Anticommuting sets for the cluster model in a field on a graph of seven sites and eleven bonds

Each site has a spin ½ with Pauli matrices X, Y, Z, and a string is a product of these. Enclose the lowest eigenvalue E₀ of
  (a) H = −2X₁Z₂Z₃ − 3Z₁X₂Z₃Z₄Z₅ − 3Z₁Z₂X₃Z₄Z₅Z₆Z₇ − 2Z₂Z₃X₄ − 3Z₂Z₃X₅Z₇ − 2Z₃X₆Z₇ − Z₃Z₅Z₆X₇ − X₁ − 3X₂ − 2X₃ − X₄ − 2X₅ − 3X₆ − X₇
  (b) H = −4X₁Z₂Z₃ − 4Z₁X₂Z₃Z₄Z₅ − 3Z₁Z₂X₃Z₄Z₅Z₆Z₇ − 4Z₂Z₃X₄ − Z₂Z₃X₅Z₇ − Z₃X₆Z₇ − 4Z₃Z₅Z₆X₇ − Y₁ − 2Y₂ − Y₃ − Y₄ − 3Y₅ − 3Y₆ − 3Y₇

Bounds are rounded outwards (lower ones down, upper ones up). Percentages come from the rounded numbers as printed.

(a) Giving each term its own lowest eigenvalue, E₀ ≥ −29. These terms anticommute:
  X₁Z₂Z₃ with X₂, X₃
  Z₁X₂Z₃Z₄Z₅ with X₁, X₃, X₄, X₅
  Z₁Z₂X₃Z₄Z₅Z₆Z₇ with X₁, X₂, X₄, X₅, X₆, X₇
  Z₂Z₃X₄ with X₂, X₃
  Z₂Z₃X₅Z₇ with X₂, X₃, X₇
  Z₃X₆Z₇ with X₃, X₇
  Z₃Z₅Z₆X₇ with X₃, X₅, X₆
A sum Σ aP of mutually anticommuting strings squares to Σ a², so it is at least −√(Σ a²). Splitting the terms into such groups,
  −3X₂ − 3Z₂Z₃X₅Z₇ ≥ −√(9 + 9) = −3√2
  −2X₃ − 2X₁Z₂Z₃ ≥ −√(4 + 4) = −2√2
  −2X₅ − 3Z₁X₂Z₃Z₄Z₅ ≥ −√(4 + 9) = −√13
  −3X₆ − 3Z₁Z₂X₃Z₄Z₅Z₆Z₇ ≥ −√(9 + 9) = −3√2
  −X₇ − 2Z₃X₆Z₇ ≥ −√(1 + 4) = −√5
  −X₁ − X₄ − 2Z₂Z₃X₄ − Z₃Z₅Z₆X₇ ≥ −5 (term by term)
and E₀ ≥ −5 − 8√2 − √5 − √13 ≥ −22.1554.

Putting a = ⟨P⟩ gives Σ⟨P⟩² ≤ 1 on any such set. These inequalities can be added with weights, even where the sets overlap. The weighted sets
  4 × {X₁Z₂Z₃, X₃}
  4 × {Z₂Z₃X₄, X₂}
  2 × {Z₁X₂Z₃Z₄Z₅, X₄}
  5 × {Z₁X₂Z₃Z₄Z₅, X₅}
  2 × {Z₃Z₅Z₆X₇, X₆}
  5 × {Z₂Z₃X₅Z₇, X₂}
  1 × {Z₂Z₃X₅Z₇, X₇}
  2 × {Z₃X₆Z₇, X₃}
  2 × {Z₃X₆Z₇, X₇}
  2 × {Z₁Z₂X₃Z₄Z₅Z₆Z₇, X₁}
  5 × {Z₁Z₂X₃Z₄Z₅Z₆Z₇, X₆}
add up to 4⟨X₁Z₂Z₃⟩² + 7⟨Z₁X₂Z₃Z₄Z₅⟩² + 7⟨Z₁Z₂X₃Z₄Z₅Z₆Z₇⟩² + 4⟨Z₂Z₃X₄⟩² + 6⟨Z₂Z₃X₅Z₇⟩² + 4⟨Z₃X₆Z₇⟩² + 2⟨Z₃Z₅Z₆X₇⟩² + 2⟨X₁⟩² + 9⟨X₂⟩² + 6⟨X₃⟩² + 2⟨X₄⟩² + 5⟨X₅⟩² + 7⟨X₆⟩² + 3⟨X₇⟩² ≤ 34. By Cauchy–Schwarz, with each squared coupling divided by its coefficient in that sum,
  ⟨H⟩² ≤ 34·(4/4 + 9/7 + 9/7 + 4/4 + 9/6 + 4/4 + 1/2 + 1/2 + 9/9 + 4/6 + 1/2 + 4/5 + 9/7 + 1/3) = 15062/35,
so E₀ ≥ −20.7448.

For an upper bound, start from the state with X₁Z₂Z₃ = Z₂Z₃X₄ = Z₁X₂Z₃Z₄Z₅ = Z₃Z₅Z₆X₇ = Z₂Z₃X₅Z₇ = Z₃X₆Z₇ = Z₁Z₂X₃Z₄Z₅Z₆Z₇ = 1. With c = cos θ and s = sin θ, U = exp(iθG/2) has U†PU = cP + i·sPG if P anticommutes with G. Apply U in turn for
  G = Z₃Z₅Y₆X₇, c₁ = 4/5, s₁ = −3/5
  G = Y₂Z₃X₄, c₂ = 24/25, s₂ = −7/25
  G = Z₁X₂Z₃Y₄Z₅, c₃ = 12/13, s₃ = −5/13
  G = Z₁X₂Z₃Z₄Y₅, c₄ = 24/25, s₄ = −7/25
Only products of the fixed strings have nonzero means in the starting state, so ⟨X₁Z₂Z₃⟩ = ⟨Z₂Z₃X₄⟩ = ⟨Z₂Z₃X₅Z₇⟩ = c₂ = 24/25, ⟨Z₁X₂Z₃Z₄Z₅⟩ = c₃c₄ = 288/325, ⟨Z₁Z₂X₃Z₄Z₅Z₆Z₇⟩ = c₁c₂c₃c₄ = 27648/40625, ⟨Z₃X₆Z₇⟩ = 1, ⟨Z₃Z₅Z₆X₇⟩ = c₁c₄ = 96/125, ⟨X₁⟩ = ⟨X₄⟩ = −s₃c₄ = 24/65, ⟨X₂⟩ = −s₂ = 7/25, ⟨X₃⟩ = ⟨X₇⟩ = 0, ⟨X₅⟩ = −c₃s₄ = 84/325, ⟨X₆⟩ = −s₁ = 3/5. This gives ⟨H⟩ = −2·(24/25) − 3·(288/325) − 3·(27648/40625) − 2·(24/25) − 3·(24/25) − 2 − 96/125 − 24/65 − 3·(7/25) − 24/65 − 2·(84/325) − 3·(3/5) ≤ −18.0835.

Hence −20.7448 ≤ E₀ ≤ −18.0835, a gap of 15% of the trial energy's depth below the spectrum's mean (at 0). Numerically (uncertified) E₀ ≈ −18.9479, so the lower bound has 68% of the slack. In the numerical ground state the sets have Σ⟨P⟩² ≈ 0.87, 0.96, 0.90, 0.88, 0.80, 0.94, 0.83, 0.93, 0.91, 0.69, 0.89. Equality in the bound would need, among other things, ⟨X₃⟩ ≈ 0.55, ⟨Z₁Z₂X₃Z₄Z₅Z₆Z₇⟩ ≈ 0.70 and ⟨X₂⟩ ≈ 0.55, where that state has 0.24, 0.52 and 0.38.

(b) Term by term, E₀ ≥ −35. These terms anticommute:
  X₁Z₂Z₃ with Y₁, Y₂, Y₃
  Z₁X₂Z₃Z₄Z₅ with Y₁, Y₂, Y₃, Y₄, Y₅
  Z₁Z₂X₃Z₄Z₅Z₆Z₇ with Y₁, Y₂, Y₃, Y₄, Y₅, Y₆, Y₇
  Z₂Z₃X₄ with Y₂, Y₃, Y₄
  Z₂Z₃X₅Z₇ with Y₂, Y₃, Y₅, Y₇
  Z₃X₆Z₇ with Y₃, Y₆, Y₇
  Z₃Z₅Z₆X₇ with Y₃, Y₅, Y₆, Y₇
Grouping the terms,
  −2Y₂ − 4X₁Z₂Z₃ ≥ −√(4 + 16) = −2√5
  −Y₃ − Z₂Z₃X₅Z₇ ≥ −√(1 + 1) = −√2
  −4Z₂Z₃X₄ − Y₄ ≥ −√(16 + 1) = −√17
  −4Z₁X₂Z₃Z₄Z₅ − 3Y₅ ≥ −√(16 + 9) = −5
  −3Y₆ − 4Z₃Z₅Z₆X₇ ≥ −√(9 + 16) = −5
  −3Z₁Z₂X₃Z₄Z₅Z₆Z₇ − 3Y₇ ≥ −√(9 + 9) = −3√2
  −Y₁ − Z₃X₆Z₇ ≥ −2 (term by term)
and E₀ ≥ −12 − 4√2 − 2√5 − √17 ≥ −26.2521.

The weighted sets
  3 × {X₁Z₂Z₃, Y₁}
  5 × {X₁Z₂Z₃, Y₂}
  2 × {Z₂Z₃X₄, Y₂}
  3 × {Z₂Z₃X₄, Y₃}
  3 × {Z₂Z₃X₄, Y₄}
  8 × {Z₁X₂Z₃Z₄Z₅, Y₅}
  8 × {Z₃Z₅Z₆X₇, Y₆}
  1 × {Z₂Z₃X₅Z₇, Y₅}
  1 × {Z₃X₆Z₇, Y₆}
  1 × {Z₂Z₃X₅Z₇, Y₇}
  1 × {Z₃X₆Z₇, Y₇}
  6 × {Z₁Z₂X₃Z₄Z₅Z₆Z₇, Y₇}
add up to 8⟨X₁Z₂Z₃⟩² + 8⟨Z₁X₂Z₃Z₄Z₅⟩² + 6⟨Z₁Z₂X₃Z₄Z₅Z₆Z₇⟩² + 8⟨Z₂Z₃X₄⟩² + 2⟨Z₂Z₃X₅Z₇⟩² + 2⟨Z₃X₆Z₇⟩² + 8⟨Z₃Z₅Z₆X₇⟩² + 3⟨Y₁⟩² + 7⟨Y₂⟩² + 3⟨Y₃⟩² + 3⟨Y₄⟩² + 9⟨Y₅⟩² + 9⟨Y₆⟩² + 8⟨Y₇⟩² ≤ 42. By Cauchy–Schwarz,
  ⟨H⟩² ≤ 42·(16/8 + 16/8 + 9/6 + 16/8 + 1/2 + 1/2 + 16/8 + 1/3 + 4/7 + 1/3 + 1/3 + 9/9 + 9/9 + 9/8) = 2553/4,
so E₀ ≥ −√2553/2 ≥ −25.2637.

For an upper bound, start from the state with X₁Z₂Z₃ = Z₂Z₃X₄ = Z₁X₂Z₃Z₄Z₅ = Z₃Z₅Z₆X₇ = Z₂Z₃X₅Z₇ = Z₃X₆Z₇ = Z₁Z₂X₃Z₄Z₅Z₆Z₇ = 1. Apply U in turn for
  G = Z₁Z₂X₃Z₄Z₅X₆Z₇, c₁ = 12/13, s₁ = 5/13
  G = Z₂Z₃X₅X₇, c₂ = 12/13, s₂ = 5/13
  G = Z₂Z₃Z₅Z₇, c₃ = 40/41, s₃ = −9/41
Then ⟨X₁Z₂Z₃⟩ = ⟨Z₂Z₃X₄⟩ = 1, ⟨Z₁X₂Z₃Z₄Z₅⟩ = c₃ = 40/41, ⟨Z₁Z₂X₃Z₄Z₅Z₆Z₇⟩ = ⟨Z₃Z₅Z₆X₇⟩ = c₁c₂c₃ = 5760/6929, ⟨Z₂Z₃X₅Z₇⟩ = c₂c₃ = 480/533, ⟨Z₃X₆Z₇⟩ = c₁c₂ = 144/169, ⟨Y₁⟩ = ⟨Y₂⟩ = ⟨Y₃⟩ = ⟨Y₄⟩ = 0, ⟨Y₅⟩ = −c₂s₃ = 108/533, ⟨Y₆⟩ = s₁ = 5/13, ⟨Y₇⟩ = s₂c₃ = 200/533. This gives ⟨H⟩ = −4 − 4·(40/41) − 3·(5760/6929) − 4 − 480/533 − 144/169 − 4·(5760/6929) − 3·(108/533) − 3·(5/13) − 3·(200/533) ≤ −22.3615.

Hence −25.2637 ≤ E₀ ≤ −22.3615, a gap of 13% of the trial energy's depth below the spectrum's mean (at 0). Numerically E₀ ≈ −23.2012, so the lower bound has 71% of the slack. In the ground state the sets have Σ⟨P⟩² ≈ 0.97, 0.98, 0.98, 0.96, 0.97, 0.93, 0.93, 0.45, 0.93, 0.63, 0.91, 0.89. Equality in the bound would need, among other things, ⟨Y₂⟩ ≈ 0.47, ⟨Y₅⟩ ≈ 0.55 and ⟨Y₃⟩ ≈ 0.55, where that state has 0.15, 0.36 and 0.07.